Densest packings on the three-layer fcc(100) film that avoid given separations

The infinite three-layer fcc(100) film consists of the integer points (x, y, z) with x + y + z even and z = 0, 2 (type A) or 1 (type B), with metric R² = x² + y² + z². Each site has an occupation n = 0 or 1. Pairs fall into symmetry classes, and no two particles may form a pair of an excluded class.

class | R² | example | pairs per site
1 | 2 | (0,0,0) to (1,0,1), A–B | 8/3
1′ | 2 | (0,0,0) to (1,1,0), A–A | 4/3
1″ | 2 | (1,0,1) to (0,1,1), B–B | 2/3
2 | 4 | (0,0,0) to (2,0,0), A–A, Δz = 0 | 4/3
2′ | 4 | (−1,0,1) to (1,0,1), B–B | 2/3
2″ | 4 | (0,0,0) to (0,0,2), A–A, Δz = ±2 | 1/3
3 | 6 | (0,0,0) to (2,1,1), A–B | 16/3
3′ | 6 | (0,0,0) to (1,1,2), A–A | 4/3

Bound the greatest density θ of this hard-core gas, over all configurations, when the excluded classes are {1, 1′, 1″, 2, 2′}, {1, 1′, 1″, 2, 2′, 2″}, {1, 1′, 1″, 2, 2′, 2″, 3} or {1, 1′, 1″, 2, 2′, 2″, 3, 3′}.

An inequality that holds in every state of a small cluster can be averaged over all the cluster's symmetry images. That makes it a linear constraint on θ = ⟨n⟩ in any configuration, periodic or not. Below, a, b, c, … are the values on a cluster's sites, in order, and brackets give the classes of their pairs. In terms of the densities on each type of site, θ = (2θ_A + θ_B)/3.

Excluding {1, 1′, 1″, 2, 2′}.
On the 5-site cluster a (1,−1,0), b (0,0,0), c (2,0,0), d (1,1,0), e (1,0,1) [types AAAAB; all pairs excluded], only one particle fits, so 1 − 4θ_A − θ_B ≥ 0. Hence θ ≤ 1/3.
On the 5-site cluster a (0,0,0), b (0,−1,1), c (−1,0,1), d (1,0,1), e (0,1,1) [types ABBBB; all pairs excluded], only one particle fits, so 1 − θ_A − 4θ_B ≥ 0. With the constraints so far, θ ≤ 1/5.
With particles only where 2x + y ≡ 0 mod 5 (15-site cell), θ = 1/5 is attained.

Excluding {1, 1′, 1″, 2, 2′, 2″}.
On a (1,−1,0), b (0,0,0), c (2,0,0), d (1,1,0), e (0,2,0), f (2,2,0), g (0,−1,1), k (2,−1,1), l (−1,0,1), m (1,0,1), o (3,0,1), p (0,1,1), r (2,1,1), s (1,2,1), t (1,−1,2), u (0,0,2), v (2,0,2), w (1,1,2) [types AAAAAABBBBBBBBAAAA], add these lines, whose means follow the arrows:
  a − (t + u + v) − 2(b + c + d + w) → −10θ_A
  2(l + o) − (g + k) − 2(p + r + s) − 3m → −7θ_B
  2(bs + cs) + br + cp + gv + gw + ku + kw + pt + rt − 2(al + ao + dl + do + el + fo) → 0, in a further class 3, with R² = 6
  bw + cw − (au + av) → 0, in a further class 3′, with R² = 6
Over 249 allowed states the least sum is −3, so 3 − 10θ_A − 7θ_B ≥ 0. With the constraints so far, θ ≤ 5/27.
With particles only at (0,0,0), (3,1,0), (1,3,0), (4,4,0), (2,−1,1), (−1,2,1), (4,0,2), (1,1,2), (3,3,2), (0,4,2), with periods (6,0,0), (0,6,0) (54-site cell), θ = 5/27 is attained.

Excluding {1, 1′, 1″, 2, 2′, 2″, 3}.
On a (1,−1,0), b (0,0,0), c (2,0,0), d (1,1,0), e (1,0,1), f (0,1,1) [types AAAABB; all pairs excluded], only one particle fits, so 1 − 4θ_A − 2θ_B ≥ 0. With the constraints so far, θ ≤ 1/6.
With particles only at (0,0,0), (1,3,2), with periods (2,2,0), (2,−2,0) (12-site cell), θ = 1/6 is attained.

Excluding {1, 1′, 1″, 2, 2′, 2″, 3, 3′}. The bound θ ≤ 1/6 still holds.
With particles only at (0,0,0), (0,2,2), with periods (2,2,0), (2,−2,0) (12-site cell), θ = 1/6 is attained.

excluded classes | sites in the largest cluster that the bound uses | upper bound | packing's density | gap relative to that density
{1, 1′, 1″, 2, 2′} | 5 | 1/5 | 1/5 | 0
{1, 1′, 1″, 2, 2′, 2″} | 18 | 5/27 | 5/27 | 0
{1, 1′, 1″, 2, 2′, 2″, 3} | 6 | 1/6 | 1/6 | 0
{1, 1′, 1″, 2, 2′, 2″, 3, 3′} | 6 | 1/6 | 1/6 | 0